Sharing the kinetic energy among the terms of the potential 4 ln r + 4√r + r⁴

In the continuum in three dimensions, H = −∇² + V(r) (ħ = 1, mass ½), with V(r) = 4 ln r + 4√r + r⁴. Bound the lowest level E for ℓ = 0, ℓ = 1 and ℓ = 3 by splitting H into three one-term problems. Errors, in brackets, are relative to the kinetic energy.

Bounds are rounded outwards (lower ones down, upper ones up), and the scaled levels ε are rounded down. Errors come from the printed numbers.

Give each term a share x of T = −∇². The lowest level of a sum is at least the sum of the lowest levels, which by scaling are 4[ε − ½ ln(4/x)] for 4 ln r, 4^(4/5) x^(1/5) ε for 4√r and x^(2/3) ε for r⁴. Each ε is the level for coefficients of unit size. It depends on λ, where the centrifugal term is (λ² − ¼)/r². Validated node counts bound ε from below. The best shares make ⟨T⟩ equal in the pieces' own ground states. Next, λ²/r² can have its own shares y, so that a piece's kinetic part is proportional to x(−d²/dr² − 1/(4r²)) + yλ²/r², and its own λ is λ√(y/x). The best y make the pieces agree on ⟨1/r²⟩ too. Moments are uncertified, as is a piece's slack, which is its energy in the true state minus its lowest level. Errors are measured from the middle of the true level's interval.

For ℓ = 0, λ = 0.5, and the true level has 5.84830 < E < 5.84831, ⟨T⟩ ≈ 3.96 and ⟨1/r²⟩ ≈ 5.82. With ε = 1.04433, 1.83339 and 3.79967, equal shares give −0.792 + 4.461 + 1.827, or E ≥ 5.49 (9.0%), and ⟨T⟩ ≈ 6.00, 2.68 and 3.65. Shares 0.514, 0.209 and 0.277 give 0.0737 + 4.0638 + 1.6146, or E ≥ 5.752 (2.4%), with ⟨T⟩ ≈ 3.89, 3.89 and 3.89, and ⟨1/r²⟩ ≈ 6.33, 5.92 and 4.69. With both kinds of share:
term | x | y | own λ | ε | level | ⟨1/r²⟩ | share of slack
4 ln r | 0.46 | 0.602 | 0.57199 | 1.10123 | 0.07927 | 5.84 | 39%
4√r | 0.2 | 0.216 | 0.51962 | 1.84428 | 4.05211 | 5.85 | 7%
r⁴ | 0.34 | 0.182 | 0.36582 | 3.3945 | 1.65359 | 5.84 | 54%
This sums to E ≥ 5.784 (1.6%), so y removes 33% of the error. The radial function exp(−½(r/b)²) has ⟨H⟩ ≈ 1.5/b² + 0.0729799 + 4 ln b + 4.1482√b + 3.75b⁴. At b = 0.619 that is 3.9148 − 1.8456 + 3.2637 + 0.5505, so E ≤ 5.884 (0.90%). The radial function exp(−½(r/b)^1.8) has ⟨H⟩ ≈ 1.241215/b² + 0.403924 + 4 ln b + 4.33243√b + 5.79083b⁴. At b = 0.56 that is 3.95796 − 1.91535 + 3.24209 + 0.56950, so E ≤ 5.8542 (0.15%).

For ℓ = 1, λ = 1.5, and the true level has 11.05650 < E < 11.05651, ⟨T⟩ ≈ 6.01 and ⟨1/r²⟩ ≈ 1.63. With ε = 1.64114, 2.30049 and 7.10844, equal shares give 1.595 + 5.598 + 3.417, or E ≥ 10.61 (7.4%), and ⟨T⟩ ≈ 6.00, 3.36 and 6.83. Shares 0.335, 0.163 and 0.502 give 1.605 + 4.852 + 4.490, or E ≥ 10.94 (1.9%), with ⟨T⟩ ≈ 5.97, 5.95 and 5.96, and ⟨1/r²⟩ ≈ 1.79, 1.72 and 1.48. With both kinds of share:
term | x | y | own λ | ε | level | ⟨1/r²⟩
4 ln r | 0.23 | 0.4 | 1.9781 | 1.83629 | 1.6332 | 1.63
4√r | 0.13 | 0.182 | 1.7748 | 2.40657 | 4.8510 | 1.63
r⁴ | 0.64 | 0.418 | 1.2122 | 6.10819 | 4.5363 | 1.63
This sums to E ≥ 11.020 (0.61%), so y removes 69% of the error. The radial function r exp(−½(r/b)²) has ⟨H⟩ ≈ 2.5/b² + 1.40631 + 4 ln b + 4.83957√b + 8.75b⁴. At b = 0.645 that is 6.00925 − 0.34771 + 3.88675 + 1.51442, so E ≤ 11.0628 (0.10%).

For ℓ = 3, λ = 3.5, and the true level has 20.66670 < E < 20.66671, ⟨T⟩ ≈ 11.1 and ⟨1/r²⟩ ≈ 0.695. With ε = 2.28414, 2.95445 and 14.9234, equal shares give 4.17 + 7.19 + 7.17, or E ≥ 18.5 (20%), and ⟨T⟩ ≈ 6.00, 4.31 and 14.3. Shares 0.18, 0.102 and 0.718 give 2.9344 + 5.6734 + 11.9660, or E ≥ 20.573 (0.84%), with ⟨T⟩ ≈ 11.1, 11.1 and 11.1, and ⟨1/r²⟩ ≈ 0.753, 0.740 and 0.676. With both kinds of share:
term | x | y | own λ | ε | level | ⟨1/r²⟩
4 ln r | 0.091 | 0.207 | 5.2788 | 2.63636 | 2.9791 | 0.695
4√r | 0.063 | 0.114 | 4.7081 | 3.26224 | 5.6889 | 0.697
r⁴ | 0.846 | 0.679 | 3.1356 | 13.3996 | 11.9859 | 0.696
This sums to E ≥ 20.653 (0.12%), so y removes 85% of the error. The radial function r³ exp(−½(r/b)^2.2) has ⟨H⟩ ≈ 5.691701/b² + 2.33017 + 4 ln b + 5.39012√b + 15.2721b⁴. At b = 0.715 that is 11.13346 + 0.98828 + 4.55776 + 3.99138, so E ≤ 20.6709 (0.038%).